Ising model on the two-sublattice honeycomb lattice, with J₁, J₂, J₃, J₄ and J₅

The infinite two-sublattice honeycomb lattice consists of the integer points (x, y) with x − y ≡ 1 (type A) or 2 (type B) mod 3, with metric R² = x² + xy + y². Each site has a spin σ = ±1, and H = Σ J σᵢσⱼ, counting each pair once, with couplings labelled by symmetry class.

class | R² | example | pairs per site
1 | 1 | (1,0) to (0,1), A–B | 3/2
2 | 3 | (1,0) to (0,2), A–A | 3/2
3 | 4 | (1,0) to (−1,0), A–B | 3/2
4 | 7 | (−2,0) to (0,1), A–B | 3
5 | 9 | (−2,0) to (1,0), A–A | 3/2

Bound the ground-state energy per site, E₀, for (J₁, J₂, J₃, J₄, J₅) = (4, 1, −1, −1, −1), (3, −1, 1, −1, 1), (−5, 1, −1, 1, 1), (−5, 1, 1, 1, 1) and (6, 1, −1, −1, 1).

With spatial averages C = ⟨σᵢσⱼ⟩, the energy per site is E = (3/2)J₁C₁ + (3/2)J₂C₂ + (3/2)J₃C₃ + 3J₄C₄ + (3/2)J₅C₅. An inequality that holds in every state of a small cluster can be averaged over all the cluster's symmetry images. That makes it a linear constraint on these moments in any configuration, periodic or not. Below, a, b, c, … are the values on a cluster's sites, in order, and brackets give the classes of their pairs. Each step adds a constraint that the last optimum violates, and minimizes E again. The steps were picked from a wider search, with the final certificate known.

For (4, 1, −1, −1, −1), E = 6C₁ + (3/2)C₂ − (3/2)C₃ − 3C₄ − (3/2)C₅. Term by term, E ≥ −27/2 at the moments (C₁, C₂, C₃, C₄, C₅) = (−1, −1, 1, 1, 1).
On the straight row a (0,−1), b (0,1), c (0,2) [bc in class 1; ab in 3; ac in 5], ⟨(b+c−a)²⟩ = 3 + 2C₁ − 2C₃ − 2C₅ ≥ 1, as the sum is odd, so L₁ = 1 + C₁ − C₃ − C₅ ≥ 0. It was −2 at the last optimum; now linear programming gives E ≥ −21/2 at (−1, −1, 1, 1, −1).
On the triangle a (1,0), b (0,1), c (0,2) [ab, bc in 1; ac in 2], (a+b+c)² ≥ 1 gives L₂ = 1 + 2C₁ + C₂ ≥ 0. It was −2; now E ≥ −15/2 at (−1, 1, 1, 1, −1).
On (0,−1), (1,0), (2,0) [bc in 1; ab in 2; ac in 4], (b+c−a)² ≥ 1 gives L₃ = 1 + C₁ − C₂ − C₄ ≥ 0. It was −2; now E ≥ −13/2 at (−1/3, −1/3, 1, 1, −1/3).
On (1,0), (3,1), (0,2) [ac in 2; ab, bc in 4], (a−b+c)² ≥ 1 gives L₄ = 1 + C₂ − 2C₄ ≥ 0. It was −4/3; now E ≥ −21/4 at (−1/2, 0, 1, 1/2, −1/2).
On a (1,0), b (2,0), c (0,1), d (1,2), e (1,3) [ab, ac, de in 1; bc, bd, cd in a further class 2′, with R² = 3; ad in 3; be, ce in 4; ae in 5], ⟨(2a+2b+2c−d−2e)²⟩ = 17 + 20C₁ − 4C₃ − 16C₄ − 8C₅ ≥ 1, so L₅ = 4 + 5C₁ − C₃ − 4C₄ − 2C₅ ≥ 0. It was −1/2; now E ≥ −69/14 at (−3/7, −1/7, 1, 3/7, −3/7).
On a (−1,0), b (1,0), c (0,1), d (−2,2), e (0,2) [bc, ce in 1; be in 2; ac, ad, cd in 2′; ab, de in 3; ae, bd in 4], ⟨(2b+c+2e−2a−2d)²⟩ = 17 + 8C₁ + 8C₂ − 16C₃ − 16C₄ ≥ 1, so L₆ = 2 + C₁ + C₂ − 2C₃ − 2C₄ ≥ 0. It was −10/7; now E ≥ −9/2 at (−3/5, 1/5, 3/5, 1/5, −1/5).
The certificate is E + 9/2 = (3/10)L₁ + (6/5)L₂ + (3/5)L₅ + (3/10)L₆, in which no term is negative. From above, a search of periodic cells suggests σ = −1 only where 4x − y ≡ 1, 2, 4, 11 mod 12 (8-site cell). Per cell 8 of 12, 8 of 12, 4 of 12, 8 of 24 and 4 of 12 pairs are antiparallel, and the moments are (−1/3, −1/3, 1/3, 1/3, 1/3), so E₀ = −9/2.
Relative to the ordering energy (a uniformly random configuration’s energy minus this one’s), 9/2, the gap went 200%, 133%, 67%, 44%, 17%, 9.5%, 0, and dropping one constraint reopens it to 9.5% (L₁), 53% (L₂), 17% (L₅) or 9.5% (L₆). The simpler choice of σ = −1 only where x − y ≡ 1, 5 mod 9 (6-site cell) has moments (−1/3, 1/9, 1/9, 5/9, −1/3), so the certificate's nonzero terms are L₁ = 8/9, L₂ = 4/9, L₅ = 2/3 and L₆ = 4/9, and it lies (3/10)·(8/9) + (6/5)·(4/9) + (3/5)·(2/3) + (3/10)·(4/9) = 4/3 above the lower bound.

For (3, −1, 1, −1, 1), E = (9/2)C₁ − (3/2)C₂ + (3/2)C₃ − 3C₄ + (3/2)C₅. With L₁ to L₆, E ≥ −27/4 at (−1/2, 0, −1, 1/2, −1).
On the sites of L₁, (a+b+c)² ≥ 1 gives L₇ = 1 + C₁ + C₃ + C₅ ≥ 0. It was −3/2; now E ≥ −9/2 at (−1/2, 0, −1/2, 1/2, 0).
On a (1,−1), b (1,0), c (2,0), d (0,1), e (2,1), f (0,2) [ab, bc, bd, ce, df in 1; be, bf, ef in 2; ac, ad, cd in 2′; cf, de in 3; ae, af in 4], ⟨(2b+2c+2d+2e+2f−a)²⟩ = 21 + 28C₁ + 24C₂ + 16C₃ − 8C₄ ≥ 1, so L₈ = 5 + 7C₁ + 6C₂ + 4C₃ − 2C₄ ≥ 0. It was −3/2, but (−1/2, 0, −1/8, 1/2, −3/8) still reaches −9/2.
On (1,−3), (−2,0), (1,0) [all pairs in class 5], (a+b+c)² ≥ 1 gives L₉ = 1 + 3C₅ ≥ 0. It was −1/8; now E ≥ −85/19 at (−9/19, 1/57, −11/57, 29/57, −1/3).
On a (1,0), b (2,0), c (−1,1), d (0,1), e (0,2), f (1,2), add these lines, whose means follow the arrows:
  2(ab + cd + ef) → 6C₁
  2ae − 2(ac + ce) → −2C₂
  2(af + be) → 4C₃
  −3(bc + cf) → −6C₄
  2bf − (bd + df) → 0, in class 2′
Over 2⁶ states the least sum is −6, so L₁₀ = 3 + 3C₁ − C₂ + 2C₃ − 3C₄ ≥ 0. It was −20/57; now E ≥ −13/3 at (−5/9, 1/9, −1/9, 1/3, −1/3).
The certificate is E + 13/3 = (1/2)L₂ + (3/2)L₃ + (1/2)L₇ + (1/3)L₉ + (1/2)L₁₀. Take σ = −1 only at (0,−1), (1,0), (2,0), (−1,1), (1,2), (0,4), with periods (3,−3), (3,3) (12-site cell). Per cell 14 of 18, 8 of 18, 10 of 18, 12 of 36 and 12 of 18 pairs are antiparallel, which matches the optimum, so E₀ = −13/3.
Relative to the ordering energy, 13/3, the gap went 56%, 3.8%, 3.8%, 3.2%, 0, and dropping one constraint reopens it to 2.6% (L₂), 29% (L₃), 15% (L₇), 3.8% (L₉) or 3.2% (L₁₀). For general couplings the multipliers are (J₁ + J₂ − J₃)/2 on L₂, (3J₁ − 6J₂ − 3J₃ + 6J₄)/4 on L₃, (J₁ − 2J₂ + 2J₃ + 6J₄)/2 on L₇, (2J₂ + 3J₅ − J₁ − 2J₃ − 6J₄)/6 on L₉ and (2J₂ + J₃ − J₁ − 6J₄)/4 on L₁₀. Varying J₃ alone, the proof holds for 1/2 ≤ J₃ ≤ 2. Above 2 the structure is beaten by σ = −1 on type A and σ = +1 on type B, with moments (−1, 1, −1, −1, 1).

For (−5, 1, −1, 1, 1), E = −(15/2)C₁ + (3/2)C₂ − (3/2)C₃ + 3C₄ + (3/2)C₅. With L₁ to L₁₀, E ≥ −14 at (1, −1, 1, −1, −1/3).
On the sites of L₂, (a−b+c)² ≥ 1 gives L₁₁ = 1 − 2C₁ + C₂ ≥ 0. It was −2; now E ≥ −11 at (1, 1, 1, −1, −1/3).
On the sites of L₃, (a−b+c)² ≥ 1 gives L₁₂ = 1 − C₁ − C₂ + C₄ ≥ 0. It was −2; now E ≥ −8 at (1/3, −1/3, 1, −1, −1/3).
On the sites of L₁, (a−b+c)² ≥ 1 gives L₁₃ = 1 − C₁ − C₃ + C₅ ≥ 0. It was −2/3; now E ≥ −7 at (1/3, −1/3, 1, −1, 1/3).
On the sites of L₄, (a+b+c)² ≥ 1 gives L₁₄ = 1 + C₂ + 2C₄ ≥ 0. It was −4/3; now E ≥ −6 at (1/2, 0, 1, −1/2, 1/2).
On the sites of L₈, ⟨(a+2b−2c−2d+2e+2f)²⟩ = 21 − 28C₁ + 24C₂ − 16C₃ + 8C₄ ≥ 1, so L₁₅ = 5 − 7C₁ + 6C₂ − 4C₃ + 2C₄ ≥ 0. It was −7/2; now E ≥ −95/16 at (1/2, 0, 1/8, −1/2, −1/3).
On the sites of L₁₀, add:
  −2(ab + cd + ef) → −6C₁
  2ae − 2(ac + ce) → −2C₂
  −2(af + be) → −4C₃
  3(bc + cf) → 6C₄
  2bf − (bd + df) → 0, in class 2′
Over 2⁶ states the least sum is −6, so L₁₆ = 3 − 3C₁ − C₂ − 2C₃ + 3C₄ ≥ 0. It was −1/4; now E ≥ −23/4 at (1/2, 0, 0, −1/2, −1/3).
On a (0,−1), b (1,0), c (2,0), d (−1,1), e (0,1), f (0,2), add:
  −(bc + be + de + ef) → −4C₁
  ad + df → 2C₂
  cf − ae → 0, in class 3
  ac + cd → 2C₄
  af → C₅
Over 2⁶ states the least sum is −3, so L₁₇ = 3 − 4C₁ + 2C₂ + 2C₄ + C₅ ≥ 0. It was −1/3; now E ≥ −17/3 at (5/9, 1/9, 1/9, −1/3, −1/3).
The certificate is E + 17/3 = (7/6)L₁₁ + (2/3)L₁₂ + (5/6)L₁₃ + (1/3)L₁₆ + (2/3)L₁₇. Take σ = −1 only where x + y ≡ 0, 1, 2 mod 6 (12-site cell). Per cell 4 of 18, 8 of 18, 8 of 18, 24 of 36 and 12 of 18 pairs are antiparallel, which matches the optimum, so E₀ = −17/3.
Relative to the ordering energy, 17/3, the gap went 147%, 94%, 41%, 24%, 5.9%, 4.8%, 1.5%, 0, and dropping one constraint reopens it to 13% (L₁₁), 5.9% (L₁₂), 1.8% (L₁₆) or 1.5% (L₁₇). Dropping just L₁₃ costs nothing. As C₃ = 1/9 − (1/9)L₁₁ + (13/18)L₁₂ − (2/9)L₁₃ − (7/18)L₁₆ + (2/9)L₁₇, any configuration within ε of E₀ has 1/9 − (7/6)ε ≤ C₃ ≤ 1/9 + (13/12)ε.

For (−5, 1, 1, 1, 1), E = −(15/2)C₁ + (3/2)C₂ + (3/2)C₃ + 3C₄ + (3/2)C₅. With L₁ to L₁₇, E ≥ −7 at (5/9, 1/9, −1, −1/3, −1/3).
On (0,−1), (2,0), (0,2) [bc in 3; ab in 4; ac in 5], (a+b+c)² ≥ 1 gives L₁₈ = 1 + C₃ + C₄ + C₅ ≥ 0. It was −2/3; now E ≥ −6 at (7/9, 5/9, −1, 1/3, −1/3).
On a (1,−1), b (1,0), c (2,0), d (−1,1), e (0,1), f (0,2) [ab, bc, be, de, ef in 1; bd, bf, df in 2; ac, ae, ce in 2′; ad, cf in 3; af, cd in 4], ⟨(2a−2b+2c+2d−e+2f)²⟩ = 21 − 20C₁ − 8C₂ + 16C₃ + 16C₄ ≥ 1, so L₁₉ = 5 − 5C₁ − 2C₂ + 4C₃ + 4C₄ ≥ 0. It was −8/3; now E ≥ −23/4 at (5/9, 1/9, −1/6, −1/3, −1/3).
On (0,1), (3,1), (0,4) [all pairs in a further class 5′, with R² = 9], (a+b+c)² ≥ 1 gives 1 + 3C₅′ ≥ 0. On a (1,0), b (0,1), c (2,1), d (3,1), e (0,2) [ab, be, cd in 1; ac, ae, ce in 2; bc in 3; ad, de in 4; bd in 5′], ⟨(a−b−c+d+e)²⟩ = 5 − 6C₁ − 2C₂ + 2C₃ + 4C₄ − 2C₅′ ≥ 1, so 2 − 3C₁ − C₂ + C₃ + 2C₄ − C₅′ ≥ 0. Adding these two with weights 1 and 3 cancels C₅′ and leaves L₂₀ = 7 − 9C₁ − 3C₂ + 3C₃ + 6C₄ ≥ 0. It was −5/6; now E ≥ −28/5 at (7/15, −1/15, −1/3, −1/3, −1/3).
On a (2,−2), b (0,−1), c (1,0), d (2,0), e (−1,1), f (0,1), g (0,2), add:
  −(cd + cf + ef + fg) → −4C₁
  ab + be + eg − (ac + bc) → C₂
  ad + dg → 2C₃
  2bd + af + de → 4C₄
  bg → C₅
Over 2⁷ states the least sum is −4, so L₂₁ = 4 − 4C₁ + C₂ + 2C₃ + 4C₄ + C₅ ≥ 0. It was −4/15; now E ≥ −11/2 at (1/2, 0, −5/12, −5/24, −1/3).
The certificate is E + 11/2 = (3/8)L₉ + (15/8)L₁₁ + (1/4)L₂₀ + (3/8)L₂₁. Take σ = −1 only where 4x − y ≡ 1, 2, 5, 7, 10, 11, 16, 20 mod 24 (16-site cell). Per cell 6 of 24, 12 of 24, 14 of 24, 32 of 48 and 16 of 24 pairs are antiparallel, and the moments are (1/2, 0, −1/6, −1/3, −1/3), so E₀ = −11/2.
Relative to the ordering energy, 11/2, the gap went 27%, 9.1%, 4.5%, 1.8%, 0, and dropping one constraint reopens it to 5.1% (L₉), 23% (L₁₁), 3.7% (L₂₀) or 1.8% (L₂₁). The simpler choice of σ = −1 only where x + y ≡ 0, 1, 2 mod 6 (12-site cell) has moments (5/9, 1/9, 1/9, −1/3, −1/3), so the certificate's nonzero term is L₂₁ = 4/9, and it lies (3/8)·(4/9) = 1/6 above the lower bound.

For (6, 1, −1, −1, 1), E = 9C₁ + (3/2)C₂ − (3/2)C₃ − 3C₄ + (3/2)C₅. With L₁ to L₂₁, E ≥ −43/6 at (−17/27, 7/27, 19/27, 1/9, −1/3).
On the sites of L₁₈, (a−b+c)² ≥ 1 gives L₂₂ = 1 − C₃ − C₄ + C₅ ≥ 0. It was −4/27; now E ≥ −7 at (−2/3, 1/3, 2/3, 0, −1/3).
On (0,−1), (1,0), (0,1) [bc in 1; ab in 2; ac in 3], (b+c−a)² ≥ 1 gives L₂₃ = 1 + C₁ − C₂ − C₃ ≥ 0. It was −2/3; now E ≥ −41/6 at (−5/9, 1/9, 1/3, 1/3, −1/3).
On (1,0), (2,0), (0,1) [ab, ac in 1; bc in 2′], (a+b+c)² ≥ 1 gives 1 + 2C₁ + C₂′ ≥ 0. On the sites of L₅, ⟨(a+b+c−d−e)²⟩ = 5 + 6C₁ − 2C₃ − 4C₄ − 2C₅ − 2C₂′ ≥ 1, so 2 + 3C₁ − C₃ − 2C₄ − C₅ − C₂′ ≥ 0. Adding these two cancels C₂′ and leaves L₂₄ = 3 + 5C₁ − C₃ − 2C₄ − C₅ ≥ 0. It was −4/9; now E ≥ −19/3 at (−4/9, −1/9, 2/9, 4/9, −1/3).
On the sites of L₂₁, add:
  cd + cf + ef + fg → 4C₁
  ab + be + eg − (ac + bc) → C₂
  −(ad + dg) → −2C₃
  −(af + de) − 2bd → −4C₄
  bg → C₅
Over 2⁷ states the least sum is −4, so L₂₅ = 4 + 4C₁ + C₂ − 2C₃ − 4C₄ + C₅ ≥ 0. It was −4/9; now E ≥ −25/4 at (−1/2, 0, 1/2, 1/6, −1/3).
The certificate is E + 25/4 = (21/16)L₂ + (13/16)L₉ + (9/8)L₂₄ + (3/16)L₂₅. Take σ = −1 only where 4x − y ≡ 1, 4, 7, 10, 14, 17, 20, 23 mod 24 (16-site cell). Per cell 18 of 24, 12 of 24, 10 of 24, 16 of 48 and 16 of 24 pairs are antiparallel, and the moments are (−1/2, 0, 1/6, 1/3, −1/3), so E₀ = −25/4.
Relative to the ordering energy, 25/4, the gap went 15%, 12%, 9.3%, 1.3%, 0, and dropping one constraint reopens it to 17% (L₂), 10% (L₉), 6.0% (L₂₄) or 1.3% (L₂₅). The simpler choice of σ = −1 only at (0,−1), (1,0), (2,0), (−1,1), (1,2), (0,4), with periods (3,−3), (3,3) (12-site cell) has moments (−5/9, 1/9, −1/9, 1/3, −1/3), so the certificate's nonzero term is L₂₅ = 4/9, and it lies (3/16)·(4/9) = 1/12 above the lower bound.

The searches whose results were kept took 0.4 s, with candidate clusters and inequalities already listed.